Hexadecapole sum rules for the m = 0 state of planar hydrogen, and the bounds that they give

In atomic units and the continuum, H = −½∇² − 1/r in the plane, and ψ is its nodeless state with m = 0, of energy E = −2. The operator W = (x + iy)⁴ raises its angular momentum by 4. Let w be the weights of the normalized Wψ on the levels of H, continuum included, and ω their energies above E, in units of 2|E|. From the sums t_k = Σw/ωᵏ, bound the weight C in the continuum; and P = Σwω/(ω² − ν²), this channel's part of the response at the real frequency ν = 1/3. Bounds are rounded outwards. Widths are taken from the printed bounds; other table entries, intermediate steps and diagnostics use unrounded values.

With s = 2r, the reduced radial function of Wψ is g = s^(9/2) e⁻ˢ, with the moments ⟨s⁻²⟩ = 1/18, ⟨s⁻¹⟩ = 2/9, ⟨s⟩ = 5, ⟨s²⟩ = 55/2 and ⟨s³⟩ = 165. In its channel, K = (H − E)/(2|E|) acts as K sʲg = [(j + 4)sʲ⁻¹ − ½j(j + 8)sʲ⁻²]g. Its lowest levels are ω₁ = ½(1 − (1/9)²) = 40/81 and ω₂ = ½(1 − (1/11)²) = 60/121, and the continuum starts at ½. Since Kg = 4g/s, t₋₁ = 8/9 and t₋₂ = 8/9.

Inverse powers stay polynomial (Dalgarno–Lewis). Matching from the top power down gives K⁻¹g = (9/40 + s/5)g, K⁻²g = (201/1600 + 67s/600 + s²/30)g and K⁻³g = (44623/448000 + 44623s/504000 + 799s²/25200 + s³/210)g. So t₁ = 9/40 + 1 = 49/40, t₂ = ‖K⁻¹g‖²/‖g‖² = 81/1600 + 9/20 + 11/10 = 2561/1600, and likewise t₃ = 422387/192000, t₄ = 72559529/23040000 and t₅ ≈ 4.661781. All sums to t₁₈ take 29 ms in exact arithmetic. They are moments in u = 1/ω, which lies between 0 and 81/40. Gauss's rule with k free nodes matches 2k moments, and Radau's, with one more node fixed, matches 2k + 1. If a function's next derivative keeps one sign, so does the error of either.

The continuum is u ≤ 2. Under the weights w, u has mean 49/40 and variance 2561/1600 − (49/40)² = 1/10. By Cantelli, C ≥ (31/40)²/(1/10 + (31/40)²) = 961/1121 ≈ 0.8572. With k = 2, the rule that has a node at 2 puts the rounded weights 0.3100 at 0.7858, 0.6522 at 1.389 and 0.0377 at 2.000. Its weight below 2, without and with that node, encloses C (Chebyshev–Markov–Stieltjes). The width is that node's weight.
k | last sum used | lower | upper | width/C
1 | t₂ | 0.85 | 1.00 | 15%
2 | t₄ | 0.962 | 1.000 | 3.8%
3 | t₆ | 0.986 | 1.000 | 1.4%
4 | t₈ | 0.9935 | 1.0000 | 0.65%
5 | t₁₀ | 0.9964 | 1.0000 | 0.36%
6 | t₁₂ | 0.9977 | 1.0000 | 0.23%
The closed-form spectrum gives C = 0.999800 to six digits (uncertified).

P is the integral of v/(1 − v/9) over v = u², with weights wω whose moments are t₋₁, t₁, t₃, …; these rules are its Padé approximants. The mean is t₁/t₋₁ = 441/320, and the function is convex, so P ≥ (49/40)/(1 − 49/320) = 392/271 ≈ 1.446. The variance of v is 73689/128000. All derivatives are positive, so a node at the end, 1/ω₁² = 6561/1600, gives an upper bound. It takes the share 0.07207 and leaves the rest at 1.1667, so P ≤ (8/9)(0.07207×7.5327 + 0.92793×1.3404) ≈ 1.589.
k | last sum used | Gauss | Radau | width/P
1 | t₃ | 1.44 | 1.59 | 9.7%
2 | t₇ | 1.5467 | 1.5491 | 0.15%
3 | t₁₁ | 1.548438 | 1.548482 | 0.0028%
4 | t₁₅ | 1.54847186 | 1.54847278 | 5.9×10⁻⁵%
The closed-form spectrum gives P = 1.54847 to six digits (uncertified).